Proving Temple's hypothesis for ¹Σ⁺, ³Σ⁺ and ³Π in He₂H³⁺ (line with spacings R and 2R, R = 1.25 bohr)

Two electrons move in the continuum around fixed nuclei: He(1), He(2) and H lie on a line in that order, with spacings R and 2R, where R = 1.25. In atomic units Ĥ = h₁ + h₂ + 1/r₁₂, with h = −∇²/2 − 2/r_He(1) − 2/r_He(2) − 1/r_H. Energies omit the nuclear repulsion, 4/1.25 + 2/2.5 + 2/3.75 ≈ 4.533. The point group is C∞v, of whose rotations about the z axis only multiples of 45° are used to sort the states. In each of the sectors ¹Σ⁺ (totally symmetric), ³Σ⁺ and ³Π (transforming like x), the levels are E₀ ≤ E₁ ≤ …, with each multiplet counted once. How much repulsion must a bound on E₁ keep for Temple's inequality to bound E₀?

Bounds are rounded outwards (lower ones and ρ down, upper ones up). Gaps and widths come from the printed numbers, and the gaps are rounded up.

For a normalized ψ of K symmetrized correlated Gaussians, λ = ⟨Ĥ⟩ is an upper bound and r = (Ĥ − λ)ψ is the residual. If λ < ρ ≤ E₁, then (Ĥ − E₀)(Ĥ − ρ) ≥ 0, which gives Temple's E₀ ≥ λ − ‖r‖²/(ρ − λ). Even with half its kinetic energy, h is certified to stay above −6.7. So with T the electrons' kinetic energy and any s > 0, Ĥ + c ≥ (T + s)/2 for c = 13.4 + s/2. Dividing the product by Ĥ + c discounts the residual's short wavelengths, and gives the weighted bound E₀ ≥ λ − μ(ρ + c)/(ρ − λ) for a certified μ ≥ 2⟨r|(T + s)⁻¹|r⟩. Both norms are rounded up far enough to cover the rounding of λ.

The states of h below −0.6 are counted by the eigenvalues above 1 of its Birman–Schwinger kernel. Expanding that in 1950 Sturmians, with a bound on the rest, shows that eigenvalue number 31 is at most 0.968, so there are only 30: 10×σ + 6×π + 3×δ + φ. Gaussian orbitals |i⟩ approximate those, and 4×σ + 2×π more, marked °, allow for correlation. Bounds on their residuals prove h ≥ Σ eᵢ|i⟩⟨i| − 0.6(1 − P), where P projects on all 38. These are the main ones used below, with their radius about the centre of charge, their mean inverse distance from each kind of centre (which shows where they sit) and their e:

orbital | √⟨r²⟩ | ⟨1/r_He(1)⟩ | ⟨1/r_He(2)⟩ | ⟨1/r_H⟩ | e
1σ | 1.03 | 1.44 | 1.59 | 0.33 | −4.307
2σ | 1.30 | 1.52 | 1.38 | 0.35 | −3.113
1π | 1.75 | 0.69 | 0.73 | 0.32 | −1.940
3σ | 2.33 | 0.38 | 0.60 | 0.93 | −1.889
4σ | 2.6 | 0.58 | 0.50 | 0.45 | −1.531
2π | 2.6 | 0.46 | 0.47 | 0.39 | −1.264
5σ | 2.9 | 0.56 | 0.53 | 0.26 | −1.247
6σ | 3.1 | 0.46 | 0.52 | 0.60 | −1.086
3π | 3.6 | 0.37 | 0.40 | 0.26 | −1.020
4π | 3.8 | 0.33 | 0.32 | 0.36 | −0.829
5π | 4.9 | 0.27 | 0.27 | 0.24 | −0.721
7π° | 2.7 | 1.03 | 0.66 | 0.29 | −0.273
14σ° | 2.8 | 0.99 | 1.60 | 0.46 | −0.011

Without repulsion a configuration has its bare energy, the sum of its e. A state with an electron outside P is only known to lie above −4.307 − 0.6 = −4.907, a ceiling on every bound from these orbitals. Bazley's projection restores part of the repulsion: by Cauchy–Schwarz, 1/r₁₂ is at least the operator that is (Q r₁₂ Q)⁻¹ on a set Q of configurations and 0 elsewhere, so that replacement lowers every level. A bound is set either by an eigenvalue of the matrix inside Q or by something left outside. Q starts from the lowest two configurations. Each later step adds the lowest one outside if that holds the bound down, and otherwise the one that gains most at that step. The first few give a certificate: with their bare energies D on a diagonal and a rounded matrix M ≥ Q r₁₂ Q, completing squares in D + M⁻¹ − x leaves as many negative ones as there are eigenvalues below x. That is done with the exact M⁻¹ and shown rounded, without terms under 0.0005, and rounding M and x can leave it a little below the table's row for the same configurations. The conclusions use each table's last row, and not these short certificates. Each table also shows how far below λ the two bounds on E₀ fall with that ρ, rounded up.

¹Σ⁺ has 14·15/2 (σ⊗σ) + 8·9/2 (π⊗π) + 3·4/2 (δ⊗δ) + 1·2/2 (φ⊗φ) = 148 configurations. With K = 256 (48 s), λ = −7.5404774, ‖r‖² = 0.0935, s = 2, c = 14.4 and μ = 2.04×10⁻⁶.

added to Q | its bare energy | ρ set by | ρ | ρ − λ | Temple gap | weighted gap
nothing |  | 1σ 2σ | −7.420 | 0.1204774 | 0.777 | 0.0001182
(1σ)² | −4.307 − 4.307 = −8.614 | 1σ 2σ | −7.420 | 0.1204774 | 0.777 | 0.0001182
1σ 2σ | −4.307 − 3.113 = −7.420 | Q's matrix | −6.431 | 1.1094774 | 0.0843 | 0.0000147
1σ 5σ | −4.307 − 1.247 = −5.554 | Q's matrix | −6.421 | 1.1194774 | 0.0836 | 0.0000146
1σ 14σ° | −4.307 − 0.011 = −4.318 | Q's matrix | −6.410 | 1.1304774 | 0.0828 | 0.0000145
1σ 6σ | −4.307 − 1.086 = −5.393 | Q's matrix | −6.403 | 1.1374774 | 0.0822 | 0.0000144
2σ 4σ | −3.113 − 1.531 = −4.644 | Q's matrix | −6.397 | 1.1434774 | 0.0818 | 0.0000143
all 148 |  | Q's matrix | −6.304 | 1.2364774 | 0.0757 | 0.0000134

Dropping the repulsion already gives ρ > λ. For the first three, with x = −6.422:

rows of M | rows of M⁻¹, to four decimals | diagonal of D + M⁻¹ − x
1.122  −0.019  0.056 | 0.8924  0.0132  −0.0184 | −1.2996
−0.019  1.012  −0.198 | 0.0132  1.0034  0.0769 | 0.0054
0.056  −0.198  2.573 | −0.0184  0.0769  0.3950 | 1.2630

The quadratic form is about −1.300(v₁ − 0.010v₂ + 0.014v₃)² + 1.263(v₃ + 0.061v₂)² + 0.0009v₂². Outside Q nothing is below (2σ)² at −6.226, so E₁ ≥ −6.422, against the table's −6.421.

³Σ⁺ has 14·13/2 (σ⊗σ) + 8·7/2 (π⊗π) + 3·2/2 (δ⊗δ) = 122 configurations. With K = 256 (45 s), λ = −6.7221295, ‖r‖² = 0.110, s = 2, c = 14.4 and μ = 4.18×10⁻⁶.

added to Q | its bare energy | ρ set by | ρ | ρ − λ | Temple gap | weighted gap
nothing |  | 1σ 3σ | −6.196 | 0.5261295 | 0.210 | 0.0000652
1σ 2σ | −4.307 − 3.113 = −7.420 | 1σ 3σ | −6.196 | 0.5261295 | 0.210 | 0.0000652
1σ 3σ | −4.307 − 1.889 = −6.196 | 1σ 4σ | −5.838 | 0.8841295 | 0.125 | 0.0000405
1σ 4σ | −4.307 − 1.531 = −5.838 | Q's matrix | −5.825 | 0.8971295 | 0.123 | 0.0000400
1σ 6σ | −4.307 − 1.086 = −5.393 | Q's matrix | −5.815 | 0.9071295 | 0.122 | 0.0000396
2σ 3σ | −3.113 − 1.889 = −5.002 | Q's matrix | −5.810 | 0.9121295 | 0.121 | 0.0000394
1σ 14σ° | −4.307 − 0.011 = −4.318 | Q's matrix | −5.808 | 0.9141295 | 0.121 | 0.0000393
all 122 |  | Q's matrix | −5.797 | 0.9251295 | 0.119 | 0.0000389

Dropping the repulsion already gives ρ > λ. For the first three, with x = −5.825:

rows of M | rows of M⁻¹, to four decimals | diagonal of D + M⁻¹ − x
1.592  −0.147  0.094 | 0.6323  0.0322  −0.0199 | −0.9627
−0.147  2.711  −0.282 | 0.0322  0.3748  0.0406 | 0.0038
0.094  −0.282  2.526 | −0.0199  0.0406  0.4012 | 0.3882

The quadratic form is about −0.963(v₁ − 0.033v₂ + 0.021v₃)² + 0.389(v₃ + 0.103v₂)² + 0.0008v₂². Outside Q nothing is below 1σ 5σ at −5.554, so E₁ ≥ −5.825.

³Π has 14·8 (σ⊗π) + 8·3 (π⊗δ) + 3·1 (δ⊗φ) = 139 configurations. With K = 256 (72 s), λ = −5.649686, ‖r‖² = 0.0924, s = 5, c = 15.9 and μ = 1.47×10⁻⁵. This ψ also reaches ³Φ, which Bazley's bound puts above −4.907.

added to Q | its bare energy | ρ set by | ρ | ρ − λ | Temple gap | weighted gap
nothing |  | 1σ 2π | −5.571 | 0.078686 | 1.18 | 0.001930
1σ 1π | −4.307 − 1.940 = −6.247 | 1σ 2π | −5.571 | 0.078686 | 1.18 | 0.001930
1σ 2π | −4.307 − 1.264 = −5.571 | 1σ 3π | −5.327 | 0.322686 | 0.287 | 0.000482
1σ 3π | −4.307 − 1.020 = −5.327 | Q's matrix | −5.193 | 0.456686 | 0.203 | 0.000345
1σ 5π | −4.307 − 0.721 = −5.028 | Q's matrix | −5.188 | 0.461686 | 0.201 | 0.000342
1σ 7π° | −4.307 − 0.273 = −4.580 | Q's matrix | −5.183 | 0.466686 | 0.198 | 0.000338
1σ 4π | −4.307 − 0.829 = −5.136 | Q's matrix | −5.182 | 0.467686 | 0.198 | 0.000337
all 139 |  | Q's matrix | −5.174 | 0.475686 | 0.195 | 0.000332

Dropping the repulsion already gives ρ > λ. For the first three, with x = −5.194:

rows of M | rows of M⁻¹, to four decimals | diagonal of D + M⁻¹ − x
1.853  −0.142  −0.428 | 0.5571  0.0232  0.0678 | −0.4959
−0.142  2.660  0.256 | 0.0232  0.3796  −0.0254 | 0.0026
−0.428  0.256  3.430 | 0.0678  −0.0254  0.3019 | 0.1689

The quadratic form is about −0.496(v₁ − 0.047v₂ − 0.137v₃)² + 0.178(v₃ − 0.125v₂)² + 0.0009v₂². Outside Q nothing is below 1σ 4π at −5.136, so E₁ ≥ −5.194, against the table's −5.193.

Below, E₀ is enclosed by λ and the smallest gap. Separate Ritz calculations bound E₁ from above. The width of E₀'s enclosure is given relative to the ionization energy (the ion's ground energy, from a separate trial function, less this level's upper bound: −4.306 + 7.540 = 3.234 for ¹Σ⁺, −4.306 + 6.722 = 2.416 for ³Σ⁺, −4.306 + 5.649 = 1.343 for ³Π).

sector | leading configurations of E₀ → E₁ (uncertified) | E₀ | width | E₁ | E₁ − E₀
¹Σ⁺ | (1σ)² (96%) → 1σ 2σ (89%) | [−7.5404908, −7.5404774] | 0.00041% | [−6.304, −6.216] | [1.236, 1.325]
³Σ⁺ | 1σ 2σ (99%) → 1σ 3σ (96%) | [−6.7221684, −6.7221295] | 0.0016% | [−5.797, −5.788] | [0.925, 0.935]
³Π | 1σ 1π (96%) → 1σ 2π (90%) | [−5.650018, −5.649686] | 0.025% | [−5.174, −5.161] | [0.475, 0.490]

The second Ritz value of ψ's Gaussians, −5.784 in ³Σ⁺, is above E₁ and would be a false ρ. The lowest triplet is ³Σ⁺, as the same methods give ³Π ≥ −5.650018, ³Δ ≥ −5.044 and at least −4.907 in every other sector.